Blume–Emery–Griffiths model on the hcp lattice, with J₁, J₁′, J₃, K₁, h and D

The infinite hcp lattice consists of the integer points (x, y, z) with x − y ≡ 0 mod 3 for even z and x − y ≡ 1 mod 3 for odd z, with metric R² = x² + xy + y² + 2z². Each site has a spin S = 0 or ±1, and H = Σ J SᵢSⱼ + Σ K Sᵢ²Sⱼ² + Σ D Sᵢ² − Σ h Sᵢ, counting each pair once, with couplings labelled by symmetry class.

class | R² | example | pairs per site
1 | 3 | (0,0,0) to (1,1,0), Δz = 0 | 3
1′ | 3 | (0,0,0) to (1,0,1), Δz = ±1 | 3
3 | 8 | (0,0,0) to (0,0,2) | 1

Bound the ground-state energy per site, E₀, for (J₁, J₁′, J₃, K₁, h, D) = (−4, 2, 2, 4, 14, 9), (10, 9, 2, 1, 97, 17), (3, 3, 1, 1, 33, 3), (3, 1, −1, 2, 8, 4), (4, 3, 1, −4, 40, −3), (12, 13, 3, 9, 60, 23) and (3, 1, 2, −2, 4, 1).

With spatial averages M = ⟨S⟩, Q = ⟨S²⟩, C = ⟨SᵢSⱼ⟩ and X = ⟨Sᵢ²Sⱼ²⟩, the energy per site is E = 3J₁C₁ + 3J₁′C₁′ + J₃C₃ + 3K₁X₁ − hM + DQ. An inequality that holds in every state of a small cluster can be averaged over all the cluster's symmetry images. That makes it a linear constraint on these moments in any configuration, periodic or not. Below, a, b, c, … are the values on a cluster's sites, in order, and brackets give the classes of their pairs. Each step adds a constraint that the last optimum violates, and minimizes E again. The steps were picked from a wider search, with the final certificate known.

For (−4, 2, 2, 4, 14, 9), E = −14M + 9Q − 12C₁ + 6C₁′ + 2C₃ + 12X₁. Term by term, E ≥ −34 at the moments (M, Q, C₁, C₁′, C₃, X₁) = (1, 0, 1, −1, −1, 0).
On the site a (0,0,0), the integer N = a has ⟨N⟩ = M and ⟨N²⟩ = Q, so N(N−1) ≥ 0 gives L₁ = −M + Q ≥ 0. It was −1 at the last optimum; now linear programming gives E ≥ −25 at (1, 1, 1, −1, −1, 0).
On (0,0,0), (1,0,1) [in class 1′], (a+b)(a+b−1) ≥ 0 gives L₂ = −M + Q + C₁′ ≥ 0. It was −1; now E ≥ −19 at (1, 1, 1, 0, −1, 0).
On the sites of L₂, (a+b−1)(a+b−2) ≥ 0 gives L₃ = 1 − 3M + Q + C₁′ ≥ 0. It was −1; now E ≥ −33/2 at (1/2, 1/2, 1, 0, −1, 0).
On (0,0,0), (0,0,2) [in class 3], (a+b)(a+b−1) ≥ 0 gives L₄ = −M + Q + C₃ ≥ 0. It was −1; now E ≥ −29/2 at (1/2, 1/2, 1, 0, 0, 0).
On (0,0,0), (1,1,0) [in class 1], (b−a)(b−a−1) ≥ 0 gives L₅ = Q − C₁ ≥ 0. It was −1/2; now E ≥ −14 at (1/2, 1, 1, −1/2, −1/2, 0).
On the sites of L₅, −ab + a²b² ≥ 0 in all 3² states, so L₆ = −C₁ + X₁ ≥ 0. It was −1; now E ≥ −5/2 at (1/2, 1/2, 1/2, 0, 0, 1/2).
On the triangle a (0,0,0), b (1,0,1), c (0,0,2) [ab, bc in class 1′; ac in 3], (a+b+c−1)(a+b+c−2) ≥ 0 gives L₇ = 2 − 9M + 3Q + 4C₁′ + 2C₃ ≥ 0. It was −1; now E ≥ −5/3 at (1/3, 1/3, 1/3, 0, 0, 1/3).
The certificate is E + 5/3 = (7/2)L₁ + (8/3)L₂ + (1/3)L₄ + 12L₆ + (5/6)L₇, in which no term is negative. From above, a search of periodic cells suggests S = +1 where z ≡ 0 mod 3; otherwise S = 0 (6-site cell). Per cell SᵢSⱼ sums to 6 over 18, 0 over 18 and 0 over 6 pairs, which matches the optimum, so E₀ = −5/3.
Relative to the ordering energy (a uniformly random configuration’s energy minus this one’s), 34/3 + 5/3 = 13, the gap went 249%, 179%, 133%, 114%, 99%, 95%, 6.4%, 0, and dropping one constraint reopens it to 10% (L₁), 18% (L₂), 2.6% (L₄), 76% (L₆) or 6.4% (L₇). For general couplings the multipliers are (3J₁ − 6J₁′ − 2J₃ + 3K₁ + h + D)/2 on L₁, (6J₁ + 9J₁′ + 6K₁ − 2h + 2D)/3 on L₂, (3J₁ + 3J₃ + 3K₁ − h + D)/3 on L₄, −3J₁ − 3K₁ on L₅, 3K₁ on L₆ and (h − 3J₁ − 3K₁ − D)/6 on L₇. Varying h alone, the proof holds for 9 ≤ h ≤ 15. Below 9 the structure is beaten by S = 0 everywhere, with moments (0, 0, 0, 0, 0, 0). Above 15 it is beaten by S = +1 where z ≡ 1 mod 2; otherwise S = 0 (2-site cell), with moments (1/2, 1/2, 1/2, 0, 1/2, 1/2).

For (10, 9, 2, 1, 97, 17), E = −97M + 17Q + 30C₁ + 27C₁′ + 2C₃ + 3X₁. With L₁ to L₇, E ≥ −83 at (1, 1, −1, 1, 0, 0).
On the sites of L₄, (a+b−1)(a+b−2) ≥ 0 gives L₈ = 1 − 3M + Q + C₃ ≥ 0. It was −1; now E ≥ −81 at (1, 1, −1, 1, 1, 0).
On the sites of L₅, −a − b + a² + b² + ab − a²b² ≥ 0 in all 3² states, so L₉ = −2M + 2Q + C₁ − X₁ ≥ 0. It was −1; now E ≥ −147/2 at (1/2, 1, −1, −1/2, 3/4, 0).
On (0,0,0), (1,1,0), (−1,2,0), add these lines, whose means follow the arrows:
  −(a + b + c) → −3M
  −(a² + b² + c²) → −3Q
  ab + ac + bc → 3C₁
  a²b² + a²c² + b²c² → 3X₁
Over 3³ states the least sum is −2, so L₁₀ = 2 − 3M − 3Q + 3C₁ + 3X₁ ≥ 0. It was −11/2; now E ≥ −173/4 at (1/2, 1, −1/12, −1/2, 3/4, 11/12).
On the regular tetrahedron a (2,−1,0), b (0,0,0), c (1,1,0), d (1,0,1) [ab, ac, bc in 1; ad, bd, cd in 1′], N = a+b+c+d has ⟨N⟩ = 4M and ⟨N²⟩ = 4Q + 6C₁ + 6C₁′, so (N−2)(N−3) ≥ 0 gives L₁₁ = 3 − 10M + 2Q + 3C₁ + 3C₁′ ≥ 0. It was −7/4; now E ≥ −389/13 at (7/13, 1, −1/39, 2/13, −5/13, 35/39).
On the tetrahedron a (1,0,−1), b (0,0,0), c (1,1,0), d (1,0,1) [bc in 1; ab, ac, bd, cd in 1′; ad in 3], N = a+b+c+d has ⟨N⟩ = 4M and ⟨N²⟩ = 4Q + 2C₁ + 8C₁′ + 2C₃, so (N−2)(N−3) ≥ 0 gives L₁₂ = 3 − 10M + 2Q + C₁ + 4C₁′ + C₃ ≥ 0. It was −7/39; now E ≥ −149/5 at (3/5, 3/5, 4/15, 1/3, 1/5, 4/15).
The certificate is E + 149/5 = (1/10)L₆ + (4/5)L₈ + (19/10)L₉ + (8/5)L₁₀ + (37/5)L₁₁ + (6/5)L₁₂. Take S = 0 where 2x − z ≡ 0, 1 mod 5; otherwise S = +1 (10-site cell). Per cell SᵢSⱼ sums to 8 over 30, 10 over 30 and 2 over 10 pairs, which matches the optimum, so E₀ = −149/5.
Relative to the ordering energy, 38/3 + 149/5 = 637/15, the gap went 125%, 121%, 103%, 32%, 0.29%, 0, and dropping one constraint reopens it to 1.3% (L₈), 0.47% (L₉), 13% (L₁₀), 15% (L₁₁) or 0.29% (L₁₂). Dropping just L₆ costs nothing. As Q = 3/5 + (11/20)L₆ − (3/5)L₈ + (29/20)L₉ + (3/10)L₁₀ − (4/5)L₁₁ + (3/5)L₁₂, any configuration within ε of E₀ has 3/5 − (3/4)ε ≤ Q ≤ 3/5 + (11/2)ε.

For (3, 3, 1, 1, 33, 3), E = −33M + 3Q + 9C₁ + 9C₁′ + C₃ + 3X₁. With L₁ to L₁₂, E ≥ −354/29 at (25/29, 1, 52/87, 53/87, 17/29, 52/87).
On the sites of L₅, −a² − b² + a²b² ≥ −1 in all 3² states, so L₁₃ = 1 − 2Q + X₁ ≥ 0. It was −35/87; now E ≥ −596/51 at (65/102, 67/102, 16/51, 19/51, 13/51, 16/51).
On (0,0,0), (1,1,0), (−1,2,0) [all pairs in class 1], −a² − b² − c² + a²b² + a²c² + b²c² ≥ −1 in all 3³ states, so L₁₄ = 1 − 3Q + 3X₁ ≥ 0. It was −1/34; now E ≥ −35/3 at (2/3, 2/3, 1/3, 4/9, 1/3, 1/3).
The certificate is E + 35/3 = L₈ + 3L₁₁ + L₁₃ + (2/3)L₁₄. Take S = 0 where y + z ≡ 0 mod 3; otherwise S = +1 (6-site cell). Per cell SᵢSⱼ sums to 6 over 18, 8 over 18 and 2 over 6 pairs, which matches the optimum, so E₀ = −35/3.
Relative to the ordering energy, 10/3 + 35/3 = 15, the gap went 3.6%, 0.13%, 0, and dropping one constraint reopens it to 0.74% (L₈), 6.7% (L₁₁), 2.2% (L₁₃) or 0.13% (L₁₄). For general couplings the multipliers are h − 3J₁ − 7J₁′ − 3J₃ on L₆, J₃ on L₈, (h − 10J₁′ − 3J₃)/3 on L₁₀, J₁′ on L₁₁, h − 3J₁ − 5J₁′ − 2J₃ − 3K₁ − D on L₁₃ and (6J₁ + 22J₁′ + 8J₃ + 6K₁ − 3h + D)/3 on L₁₄. Varying h alone, the proof holds for 33 ≤ h ≤ 101/3.

For (3, 1, −1, 2, 8, 4), E = −8M + 4Q + 9C₁ + 3C₁′ − C₃ + 6X₁. With L₁ to L₁₄, E ≥ −47/6 at (−5/12, 1/12, −1, −1/2, 1, 0).
On the sites of L₅, (a+b)(a+b−1) ≥ 0 gives L₁₅ = −M + Q + C₁ ≥ 0. It was −1/2; now E ≥ −19/3 at (−2/3, 1/3, −1, −1, 1, 0).
On the sites of L₄, (a−b)(a−b−1) ≥ 0 gives L₁₆ = Q − C₃ ≥ 0. It was −2/3; now E ≥ −17/3 at (−2/3, 1/3, −1, −1, 1/3, 0).
On the sites of L₅, ab + a²b² ≥ 0 in all 3² states, so L₁₇ = C₁ + X₁ ≥ 0. It was −1; now E ≥ −13/6 at (−1/6, 5/6, −1, −1, 5/6, 1).
On the sites of L₁₁, N = a+b+c+d has ⟨N⟩ = 4M and ⟨N²⟩ = 4Q + 6C₁ + 6C₁′, so (N−1)(N−2) ≥ 0 gives L₁₈ = 1 − 6M + 2Q + 3C₁ + 3C₁′ ≥ 0. It was −7/3; now E ≥ −4/3 at (1/3, 1/3, 0, 1/9, 1/3, 0).
The certificate is E + 4/3 = (3/2)L₁ + (1/6)L₁₀ + L₁₆ + (11/2)L₁₇ + L₁₈. Take S = +1 where y ≡ 0 mod 3; otherwise S = 0 (6-site cell). Per cell SᵢSⱼ sums to 0 over 18, 2 over 18 and 2 over 6 pairs, which matches the optimum, so E₀ = −4/3.
Relative to the ordering energy, 16/3 + 4/3 = 20/3, the gap went 98%, 75%, 65%, 13%, 0, and dropping one constraint reopens it to 10% (L₁₆), 60% (L₁₇) or 13% (L₁₈). Dropping just L₁ or L₁₀ costs nothing. The simpler choice of S = 0 everywhere has moments (0, 0, 0, 0, 0, 0), so the certificate's nonzero terms are L₁₀ = 2 and L₁₈ = 1, and it lies (1/6)·2 + 1 = 4/3 above the lower bound.

For (4, 3, 1, −4, 40, −3), E = −40M − 3Q + 12C₁ + 9C₁′ + C₃ − 12X₁. With L₁ to L₁₈, E ≥ −177/5 at (4/5, 1, 3/5, 2/5, 4/5, 1).
On the sites of L₂, −a − b + ab ≥ −1 in all 3² states, so L₁₉ = 1 − 2M + C₁′ ≥ 0. It was −1/5; now E ≥ −35 at (1/2, 1, 0, 0, 0, 1).
On the triangular bipyramid a (1,0,−1), b (2,−1,0), c (0,0,0), d (1,1,0), e (1,0,1) [bc, bd, cd in 1; ab, ac, ad, be, ce, de in 1′; ae in 3], N = a+b+c+d+e has ⟨N⟩ = 5M and ⟨N²⟩ = 5Q + 6C₁ + 12C₁′ + 2C₃, so (N−2)(N−3) ≥ 0 gives L₂₀ = 6 − 25M + 5Q + 6C₁ + 12C₁′ + 2C₃ ≥ 0. It was −3/2; now E ≥ −382/11 at (7/11, 1, 3/11, 3/11, 0, 1).
On the sites of L₄, −a − b + ab ≥ −1 in all 3² states, so L₂₁ = 1 − 2M + C₃ ≥ 0. It was −3/11; now E ≥ −173/5 at (3/5, 1, 1/5, 1/5, 1/5, 1).
The certificate is E + 173/5 = (52/5)L₉ + (29/5)L₁₉ + (4/15)L₂₀ + (7/15)L₂₁ + (377/15)(1 − Q) + (8/5)(1 − X₁). Take S = −1 where 2x − z ≡ 0 mod 5; otherwise S = +1 (10-site cell). Per cell SᵢSⱼ sums to 6 over 30, 6 over 30 and 2 over 10 pairs, which matches the optimum, so E₀ = −173/5.
Relative to the ordering energy, −22/3 + 173/5 = 409/15, the gap went 2.9%, 1.5%, 0.47%, 0, and dropping one constraint reopens it to 9.8% (L₉), 2.9% (L₁₉), 1.5% (L₂₀) or 0.47% (L₂₁). For general couplings the multipliers are (3J₁ − 12J₁′ − 4J₃ + 2h)/5 on L₉, (4h − 24J₁ − 9J₁′ − 8J₃)/5 on L₁₉, (6J₁ + 6J₁′ + 2J₃ − h)/15 on L₂₀, (11J₃ + 2h − 12J₁ − 12J₁′)/15 on L₂₁, (48J₁ − 42J₁′ − 14J₃ + 7h − 15D)/15 on (1 − Q) and (12J₁′ + 4J₃ − 3J₁ − 15K₁ − 2h)/5 on (1 − X₁). Varying J₃ alone, the proof holds for 4/11 ≤ J₃ ≤ 37/8.

For (12, 13, 3, 9, 60, 23), E = −60M + 23Q + 36C₁ + 39C₁′ + 3C₃ + 27X₁. With L₁ to L₂₁, E ≥ −35/3 at (−2/9, 2/3, −1/3, −8/9, −8/9, 1/3).
On the sites of L₂₀, N = a+b+c+d+e has ⟨N⟩ = 5M and ⟨N²⟩ = 5Q + 6C₁ + 12C₁′ + 2C₃, so (N−1)(N−2) ≥ 0 gives L₂₂ = 2 − 15M + 5Q + 6C₁ + 12C₁′ + 2C₃ ≥ 0. It was −52/9; now E ≥ −17/2 at (1/4, 1/4, 0, 0, 1/4, 0).
The certificate is E + 17/2 = (9/4)L₁₅ + (3/2)L₁₆ + (33/4)L₁₇ + 4L₁₈ + (9/4)L₂₂ + (75/4)X₁. Take S = +1 at (0,0,0), (0,2,1); otherwise S = 0, with periods (0,0,2), (2,2,0), (−2,4,0) (8-site cell). Per cell SᵢSⱼ sums to 0 over 24, 0 over 24 and 2 over 8 pairs, which matches the optimum, so E₀ = −17/2.
Relative to the ordering energy, 82/3 + 17/2 = 215/6, the gap went 8.8%, 0, and dropping one constraint reopens it to 17% (L₁₇), 1.9% (L₁₈) or 8.8% (L₂₂). Dropping just L₁₅ or L₁₆ costs nothing. The simpler choice of S = +1 where x + z ≡ 0 mod 3; otherwise S = 0 (6-site cell) has moments (1/3, 1/3, 0, 1/9, 0, 0), so the certificate's nonzero term is L₁₆ = 1/3, and it lies (3/2)·(1/3) = 1/2 above the lower bound.

For (3, 1, 2, −2, 4, 1), E = −4M + Q + 9C₁ + 3C₁′ + 2C₃ − 6X₁. With L₁ to L₂₂, E ≥ −47/3 at (−1/6, 5/6, −1, −1/18, −1, 1).
On the sites of L₁₄, 2a² + 2b² + 2c² + 3ab + 3ac + 3bc − a²b² − a²c² − b²c² ≥ 0 in all 3³ states, so L₂₃ = 2Q + 3C₁ − X₁ ≥ 0. It was −7/3; now E ≥ −43/4 at (0, 1, −1/3, −1/4, −1, 1).
On the triangular bipyramid a (1,0,−1), b (2,−1,0), c (0,0,0), d (1,1,0), e (1,0,1), add:
  2(b² + c² + d²) → 6Q
  3(bc + bd + cd) → 9C₁
  3(ab + ac + ad + be + ce + de) → 18C₁′
  3ae → 3C₃
  −(b²c² + b²d² + c²d²) → −3X₁
Over 3⁵ states the least sum is −3, so L₂₄ = 1 + 2Q + 3C₁ + 6C₁′ + C₃ − X₁ ≥ 0. It was −3/2; now E ≥ −51/5 at (1/5, 1, −1/3, −1/15, −3/5, 1).
The certificate is E + 51/5 = (3/2)L₂₁ + (1/15)L₂₂ + (5/2)L₂₃ + (11/30)L₂₄ + (76/15)(1 − Q) + (47/15)(1 − X₁). Take S = −1 where 2x − z ≡ 0, 1 mod 5; otherwise S = +1 (10-site cell). Per cell SᵢSⱼ sums to −10 over 30, −2 over 30 and −6 over 10 pairs, which matches the optimum, so E₀ = −51/5.
Relative to the ordering energy, −2 + 51/5 = 41/5, the gap went 67%, 6.7%, 0, and dropping one constraint reopens it to 3.7% (L₂₁), 0.98% (L₂₂), 50% (L₂₃) or 6.7% (L₂₄). As M = 1/5 − (1/15)L₂₂ + (2/15)L₂₄ − (1/15)(1 − Q) − (2/15)(1 − X₁), any configuration within ε of E₀ has 1/5 − ε ≤ M ≤ 1/5 + (4/11)ε.

The searches whose results were kept took 0.6 s.